Replacing an exponential by a rational function for a Yukawa well in three dimensions

(a) A particle in three dimensions has H = −∇² + V with V = −1/r − 4e^(−r)/r (ħ²/2m = 1). E₀ is its lowest energy. Enclose E₀ using only rational arithmetic for the lower bound.
(b) As in (a), with V = −1/r − 12e^(−r)/r.
(c) As in (a), with V = −1/r − 60e^(−r)/r.

Bounds are rounded outwards (lower ones down, upper ones up). Gaps and percentages come from the rounded numbers as printed.

(a) The ground state has no node, so work among radial states. Here ∇²ψ = ψ″ + 2ψ′/r, with weight r².

For real W(r), integrating ‖ψ′ + Wψ‖² by parts gives H = A†A + U, with A = d/dr + W and U = V + div W − W², where div W = W′ + 2W/r (it is enough to treat ψ that vanish near r = 0). As A†A ≥ 0, E₀ ≥ inf U, and a number lies under U if the difference can be written with no negative term. Cutting the series of e^r makes the well deeper, so V may be replaced by a rational function under it.

With V ≥ −1/r − 4/(r + r²) and W = (19r + 26)/(10(r + 1)),
  div W − W² = −(361r³ + 608r² − 154r − 520)/(100r(r + 1)²)
  r(r + 1)²(U + 19/5) = 19r³/100 + 13r²/25 − 33r/50 + 1/5 = (r − 1/2)²(19r/100 + 71/100) + r/400 + 9/400 ≥ 0
so E₀ ≥ −19/5 = −3.8.

With V ≥ −1/r − 4/(r + r² + r³/2) and W = (22r + 31)/(12(r + 1)),
  div W − W² = −(484r³ + 836r² − 203r − 744)/(144r(r + 1)²)
  r(r + 1)²(r² + 2r + 2)(U + 55/16) = 11r⁵/144 + 2r⁴/9 + 113r³/36 + 2r² − 71r/36 + 1/3 = (11/144)r³(r + 16/11)² + (r − 1/3)²(131r/44 + 3/11) + (245/66)(r − 2/7)² ≥ 0
so E₀ ≥ −55/16 = −3.4375.

Upper bound. With the true V, ψ = e^(−ar) has ⟨H⟩ = a² − a − 4a(2a/(2a + 1))², least near a = 2.34. For a = 7/3, E₀ ≤ 49/9 − 7/3 − (28/3)(14/17)² = −8372/2601 < −3.2187.

So −3.4375 ≤ E₀ ≤ −3.2187, a gap of 4.0% of the kinetic energy (5.44). Numerically (uncertified) E₀ ≈ −3.22467. On the same scale the lower bounds −3.8000 and −3.4375 miss it by 11% and 3.9%, and the upper by 0.11%.

(b) With V ≥ −1/r − 12/(r + r²) and W = (142r + 163)/(25(r + 1)),
  div W − W² = −2(10082r³ + 19596r² + 5922r − 4075)/(625r(r + 1)²)
  r(r + 1)²(U + 65/2) = 297r³/1250 + 808r²/625 − 563r/1250 + 1/25 = (r − 1/6)²(297r/1250 + 343/250) + r/3000 + 17/9000 ≥ 0
so E₀ ≥ −65/2 = −32.5.

With V ≥ −1/r − 12/(r + r² + r³/2) and W = (40r + 39)/(3(r² + 2r + 2)),
  div W − W² = −(1480r³ + 2640r² + 567r − 468)/(9r(r² + 2r + 2)²)
  (r² + 2r + 2)²(U + 193/6) = 193r⁴/6 + 383r³/3 + 800r²/9 − 68r + 29/3 = (r − 1/4)²(193r²/6 + 575r/4 + 464/3) + 1177r²/288 + 67r/192 ≥ 0
so E₀ ≥ −193/6 > −32.167.

Upper bound. With the true V, ψ = e^(−ar) has ⟨H⟩ = a² − a − 12a(2a/(2a + 1))², least near a = 6.41. For a = 13/2, E₀ ≤ 169/4 − 13/2 − 78(13/14)² = −6175/196 < −31.505.

So −32.167 ≤ E₀ ≤ −31.505, a gap of 1.6% of the kinetic energy (41.1). Numerically (uncertified) E₀ ≈ −31.5152. On the same scale the lower bounds −32.500 and −32.167 miss it by 2.4% and 1.6%, and the upper by 0.025%.

(c) With V ≥ −1/r − 60/(r + r²) and W = (591r + 610)/(20(r + 1)),
  div W − W² = −(349281r³ + 697380r² + 324440r − 24400)/(400r(r + 1)²)
  (r + 1)²(U + 3493/4) = 19r²/400 + 41r/20 + 3/20 ≥ 0
so E₀ ≥ −3493/4 = −873.25.

With V ≥ −1/r − 60/(r + r² + r³/2) and W = 61(r + 1)/(r² + 2r + 2),
  div W − W² = −61(60r³ + 118r² + 53r − 4)/(r(r² + 2r + 2)²)
  (r² + 2r + 2)²(U + 17449/20) = 17449r⁴/20 + 17444r³/5 + 16578r²/5 − 1732r/5 + 44/5 = (r − 1/20)²(17449r²/20 + 2240r + 3520) + 267209r³/200 + 139351r²/8000 ≥ 0
so E₀ ≥ −17449/20 = −872.45.

Upper bound. With the true V, ψ = e^(−ar) has ⟨H⟩ = a² − a − 60a(2a/(2a + 1))², least near a = 30.5. For a = 61/2, E₀ ≤ 3721/4 − 61/2 − 1830(61/62)² < −871.693.

So −872.450 ≤ E₀ ≤ −871.693, a gap of 0.081% of the kinetic energy (929). Numerically (uncertified) E₀ ≈ −871.6945. On the same scale the lower bounds −873.250 and −872.450 miss it by 0.17% and 0.081%, and the upper by 0.00016%.